Gap of a frustration-free condensate with 3 modes

N bosons with annihilators a, b, c have the Hamiltonian H/N, where H = B₁†B₁ + B₂†B₂ + B₃†B₃ + B₄†B₄ and
B₁ = 2ab − b²
B₂ = ab − bc
B₃ = 4ac − b²
B₄ = bc − 2c²
Bound the least nonzero level Δ as N → ∞.

All bounds are rounded outwards (lower ones down, upper ones up). The percentage width comes from the printed bounds.

H is a sum of positive terms hᵢⱼ, one for each pair of particles. On monomials in the creation operators it acts by differentiation, and is an integer matrix. Two particles: H = [[5,0,−4,−1,0], [0,16,−8,0,0], [−2,−4,4,0,0], [−1,0,0,2,−4], [0,0,0,−2,8]] on ab,ac,b²,bc,c²; and H = 0 on any other pair. So a pair term has norm at most 18.332.

Upper bounds. A condensate φ on which every B vanishes has zero energy. Move one boson to an eigenvector of the weighted sum of ∇B∇Bᵀ/|φ|². That state is an eigenstate of H/N up to an error of order 1/√N, so each nonzero eigenvalue x is at least Δ. For example, by amplitudes a:b:c,
1:0:0 has [[0,0,0], [0,5,0], [0,0,16]], x(x − 5)(x − 16) = 0, so Δ ≤ 5.
1:2:1 has [[12,−8,4], [−8,7,−6], [4,−6,8]]/2, x(2x² − 27x + 60) = 0, so Δ ≤ (27 − √249)/4 ≤ 2.8051.

Lower bounds. H² sums products of pair terms that coincide (≥ 0), share one particle (T) or are disjoint (R ≥ 0). If T + tR ≥ κH for n particles and some fixed t, averaging over the n-subsets of N particles gives T + tR(n − 3)/(N − 3) ≥ κH(N − 2)/(n − 2). For large N the left side is at most H², so Δ ≥ κ/(n − 2). For n = 3, κ is the least generalized eigenvalue away from the zero mode. On the class of connected states on which H acts:
a²b,a²c,ab²,abc,ac²,b³,b²c,bc²,c³: H = [[10,0,−4,−1,0,0,0,0,0], [0,32,−8,0,0,0,0,0,0], [−4,−8,14,0,0,−12,−2,0,0], [−2,0,0,23,−4,−24,−4,−2,0], [0,0,0,−2,40,0,−8,0,0], [0,0,−4,−4,0,12,0,0,0], [0,0,−2,−2,−8,0,8,−4,0], [0,0,0,−1,0,0,−4,12,−12], [0,0,0,0,0,0,0,−4,24]], T = [[50,0,−60,−26,0,72,12,2,0], [0,512,−208,0,0,96,16,0,0], [−60,−208,204,38,16,−204,−30,4,0], [−52,0,76,310,−212,−360,−48,−40,12], [0,0,16,−106,1024,48,−216,36,0], [24,32,−68,−60,16,120,20,8,0], [12,16,−30,−24,−216,60,74,−40,48], [2,0,4,−20,36,24,−40,112,−312], [0,0,0,2,0,0,16,−104,408]], κ = −1.936
That proves nothing.

Lower bounds on Δ as n grows. Knabe's version uses only the n-particle gap ε and the pair term's norm, and the other columns are κ/(n − 2):
n | largest matrix | gap ε of H ≥ | Knabe (ε − 18.332)/(n − 2) | t = 0 | t = 1 | t = 100 | seconds
3 | 9 | 4.477 | none | fails (≈ −1.9) | fails (≈ −1.9) | fails (≈ −1.9) | 0.01
4 | 14 | 7.606 | none | fails (≈ −0.31) | 0.501 | 2.30 | 0.02
5 | 20 | 10.48 | none | 0.546 | 1.35 | 2.68 | 0.02
7 | 35 | 16.18 | none | 1.33 | 1.99 | 2.785 | 0.03
10 | 65 | 24.66 | 0.791 | 1.83 | 2.32 | 2.7957 | 0.03
15 | 135 | 38.73 | 1.56 | 2.10 | 2.51 | 2.7997 | 0.09
25 | 350 | 66.8 | 2.10 | 2.11 | 2.64 | 2.8022 | 0.7

So 2.8022 ≤ Δ ≤ 2.8051, a width of 0.10% of the upper bound. A worst state (uncertified) at n = 25, t = 100 has mean composition 18:64:18%, against 17:67:17% (100% in all before rounding) for the best condensate above.